Frustrating spins 1/2 on a 12-site fragment of the triangular lattice

All 12 sites have spin s = 1/2. H = Σ J Sᵢ·Sⱼ over 18 bonds:
J = 1 on 1–2, 1–4, 1–5, 2–3, 3–6, 3–7, 5–8, 6–8, 8–9, 8–10, 9–11, 10–12
J = x on 2–5, 2–6, 4–5, 5–6, 6–7, 9–10
As x rises from 0, bound the first point x* at which the ground state's total spin changes.

Bounds are rounded outwards (lower ones down, upper ones up), and the intercepts and slopes of the states' lines are rounded up. Percentages come from the printed bounds.

Write H = A + xB. For x ≤ 0, Lieb–Mattis applies to the sublattices {1,3,8,11,12} and {2,4,5,6,7,9,10}, of spins 5×1/2 = 5/2 and 7×1/2 = 7/2, so S = 1. Let E be the lowest energy with S = 1, and F that of the other 6 sectors. Certified diagonalization (<0.1 s) gives, at x = 0:
S | multiplets | energy ≥ | slope ⟨B⟩ ≤
0 | 132 | −4.685 | 0.798
1 | 297 | −5.037 | 1.126
2 | 275 | −4.437 | 1.310
3 | 154 | −3.484 | 1.367
4 | 54 | −1.845 | 1.327
The 2 sectors left out have energy ≥ 0.314.

Split B into solvable pieces, with S(…) summing spins:
  0.5 S₅·S(2,4,6) ≥ −0.5×(1/2)×(3/2 + 1) = −0.625; likewise S₆·S(2,5,7)
  0.5 S₅·S(2,4) ≥ −0.5×(1/2)×(1 + 1) = −0.5; likewise S₆·S(2,7)
  S₉·S₁₀ ≥ −(1/2)×(1/2 + 1) = −0.75
Pairs in several pieces get their full J: 2×0.5 = 1 on 2–5, 4–5, 5–6 (and pairs equivalent by symmetry). So B ≥ −2×0.625 − 2×0.5 − 0.75 = −3. By Weyl, F ≥ −4.685 − 3x while E's state at x = 0 gives E ≤ −5.036 + 1.126x, so x* ≥ 0.351/4.126 ≥ 0.0850.

E and F are concave, so they lie above their chords and below their states' lines ⟨A⟩ + x⟨B⟩. The spin holds while one of E's lines is under F's chords, and has changed once one of F's lines is under E's chords. A coarse scan first finds the spin changed at x = 0.5, so start there.
x = 0.5: E ≥ −4.554 with line −4.916 + 0.727x, and F ≥ −4.775 (S = 0) with line −4.349 − 0.849x.
  −5.036 + 1.126x minus F's chord is −0.351 at 0 and 0.302 at 0.5, so x* ≥ 0.5×0.351/0.653 ≥ 0.26.
  −4.349 − 0.849x minus E's chord is 0.688 at 0 and −0.2195 at 0.5, so x* ≤ 0.5×0.688/0.9075 ≤ 0.38.
x = 0.3: E ≥ −4.723 with line −5.007 + 0.948x, and F ≥ −4.621 (S = 0) with line −4.413 − 0.69x.
  [0, 0.3] is safe: at worst, at 0.3, −4.722 < −4.621.
  −5.007 + 0.948x minus F's chord is −0.1016 at 0.3 and 0.242 at 0.5, so x* ≥ 0.3 + 0.2×0.1016/0.3436 ≥ 0.3591.
  −4.413 − 0.69x minus E's chord is 0.103 at 0.3 and −0.204 at 0.5, so x* ≤ 0.3 + 0.2×0.103/0.307 ≤ 0.3672.
x = 0.37: E ≥ −4.6587 with line −4.9857 + 0.884x, and F ≥ −4.6706 (S = 0) with line −4.3951 − 0.7443x.
  −4.9857 + 0.884x minus F's chord is −0.0995 at 0.3 and 0.01198 at 0.37, so x* ≥ 0.3 + 0.07×0.0995/0.11148 ≥ 0.3624.
  −4.3951 − 0.7443x minus E's chord is 0.10461 at 0.3 and −0.011791 at 0.37, so x* ≤ 0.3 + 0.07×0.10461/0.116401 ≤ 0.3630.

So 0.3624 ≤ x* ≤ 0.3630. The width is 0.17% of the lower end, and Weyl's bound reached 23% of that end. To first order in x, S = 0 would cross at (−4.685 + 5.037)/(1.126 − 0.798) ≈ 1.07. Classical spins start to cant near 0.333. Further diagonalization finds a ground state with S = 0 at x = 0.364, 0.5, 1, 1.5, 2, 3, 5 and 10.